The mixture A₅B₃C in a three-dimensional trap, with Gaussian forces

Five bosons A of mass 1, three bosons B of mass 4 and one particle C of mass 1 move in ℝ³, each with p²/2m + ½mx² (ħ = ω = 1). A pair at distance r has V = exp(−r²/4) for AA, V = −exp(−r²/4) for AB, V = 0.5 exp(−r²/4) for AC, V = 0.5 exp(−r²/4) for BB and V = −exp(−r²/4) for BC. E is the ground-state energy.

Bounds, including those on the pairs' levels, are rounded outwards (lower ones down, upper ones up). The gap and percentages come from the printed numbers.

The total mass is 5 + 12 + 1 = 18. Post's identity makes H − 3/2 a sum of pair terms ½wp² + ½kr² + V, with k = mm′/18 and w = (m + m′)²/(18mm′). Bazley's projection certifies their levels.
pair | number | k | w | √(wk) | first order | level ≥
AA | 10 | 1/18 | 2/9 | 0.1111 | 0.1667 + 0.5443 | 0.4668
AB | 15 | 2/9 | 25/72 | 0.2778 | 0.4167 − 0.6650 | −0.3025
AC | 5 | 1/18 | 2/9 | 0.1111 | 0.1667 + 0.2722 | 0.3700
BB | 3 | 8/9 | 2/9 | 0.44444 | 0.6667 + 0.4190 | 1.0816
BC | 3 | 2/9 | 25/72 | 0.2778 | 0.4167 − 0.6650 | −0.3025
So E ≥ 1.5 + 10 × 0.4668 − 15 × 0.3025 + 5 × 0.3700 + 3 × 1.0816 − 3 × 0.3025 = 5.8178.

The internal kinetic energy of A₅ and B₃ can be reshared, since any normalized mix of pᵢ − P/N, pⱼ − P′/N′ and two species' relative momentum is conjugate to r, with P and P′ their total momenta. A share s from N bosons of total mass M gives like pairs w = 4s/M, and n unlike pairs √w = Σ√(s(N − 1)²/Mn) + √((M + M′)²/18MM′n). A gives 0.074 (was 5/18) to AA, 0.916 (was 2/3) to AB and 0.01 (was 1/18) to AC; B gives 0.495 (was 5/18) to AB, 0.403 (was 2/3) to BB and 0.102 (was 1/18) to BC (0.50 s to optimize).
pair | w, rounded down | √(wk) | first order | level ≥
AA | 0.074 × 4/5 ≥ 0.059200 | 0.05735 | 0.0860 + 0.7087 | 0.4140
AB | [√(0.916 × 16/75) + √(0.495 × 1/45) + √(289/16200)]² ≥ 0.46308 | 0.3208 | 0.4812 − 0.6299 | −0.2033
AC | [√(0.01 × 16/25) + √(2/25)]² ≥ 0.13165 | 0.08552 | 0.1283 + 0.3068 | 0.3487
BB | 0.403 × 1/3 ≥ 0.13433 | 0.3455 | 0.5183 + 0.4351 | 0.9498
BC | [√(0.102 × 1/9) + √(169/648)]² ≥ 0.38086 | 0.2909 | 0.4364 − 0.6540 | −0.2719
Now E ≥ 1.5 + 10 × 0.4140 − 15 × 0.2033 + 5 × 0.3487 + 3 × 0.9498 − 3 × 0.2719 = 6.3677.

From above take exp(−½Σar²), with a = −0.017 for AA, 0.33 for AB, 0.021 for AC, 0.83 for BB and 0.33 for BC. A pair has ⟨r²⟩ = (3/2)R and ⟨exp(−r²/4)⟩ = (1 + R/4)^(−3/2), where R is its resistance in a network of conductances a. Modes within A have stiffness −5 × 0.017 + 3 × 0.33 + 1 × 0.021 = 0.926 and within B have stiffness 5 × 0.33 + 3 × 0.83 + 1 × 0.33 = 4.47. Energies are rounded up.
pair | R | (3/4)a(1/m + 1/m′) | (3/4)kR | ⟨V⟩ | all such pairs
AA | 2/0.926 ≈ 2.160 | −0.0255 | 0.0900 | 0.5233 | 5.8780
AB | (4/5)/0.926 + (2/3)/4.47 + 1/5.045 ≈ 1.2113 | 0.3094 | 0.2019 | −0.6724 | −2.4165
AC | (4/5)/0.926 + 1/0.9300 ≈ 1.939 | 0.0315 | 0.0808 | 0.2764 | 1.9435
BB | 2/4.47 ≈ 0.4474 | 0.3113 | 0.2983 | 0.4265 | 3.1083
BC | (2/3)/4.47 + 1/1.0928 ≈ 1.0642 | 0.3094 | 0.1774 | −0.7019 | −0.6453
With the centre of mass, E ≤ 9.3680.

So 6.3677 ≤ E ≤ 9.3680. The gap 3.0003 is 15% of the trial state's Σ|⟨V⟩| = 20.1, and resharing closed 15% of Post's. Gaussians of the unrounded widths overshoot the reshared levels by totals of 2.1986 for AA, 0.2929 for AB, 0.2971 for AC, 0.0005 for BB and 0.0474 for BC, leaving 0.1638 for the trial state's extra kinetic energy and rounding. Attraction wins, as E is below the free 13.5.

Changing only AB gives:
V for AB | A's share to AB | Post | reshared | upper
exp(−r²/4) | 0.584 | 25.203 | 25.309 | 26.560
−0.5 exp(−r²/4) | 0.885 | 11.387 | 11.704 | 14.229
−2 exp(−r²/4) | 0.948 | −5.976 | −4.915 | −1.204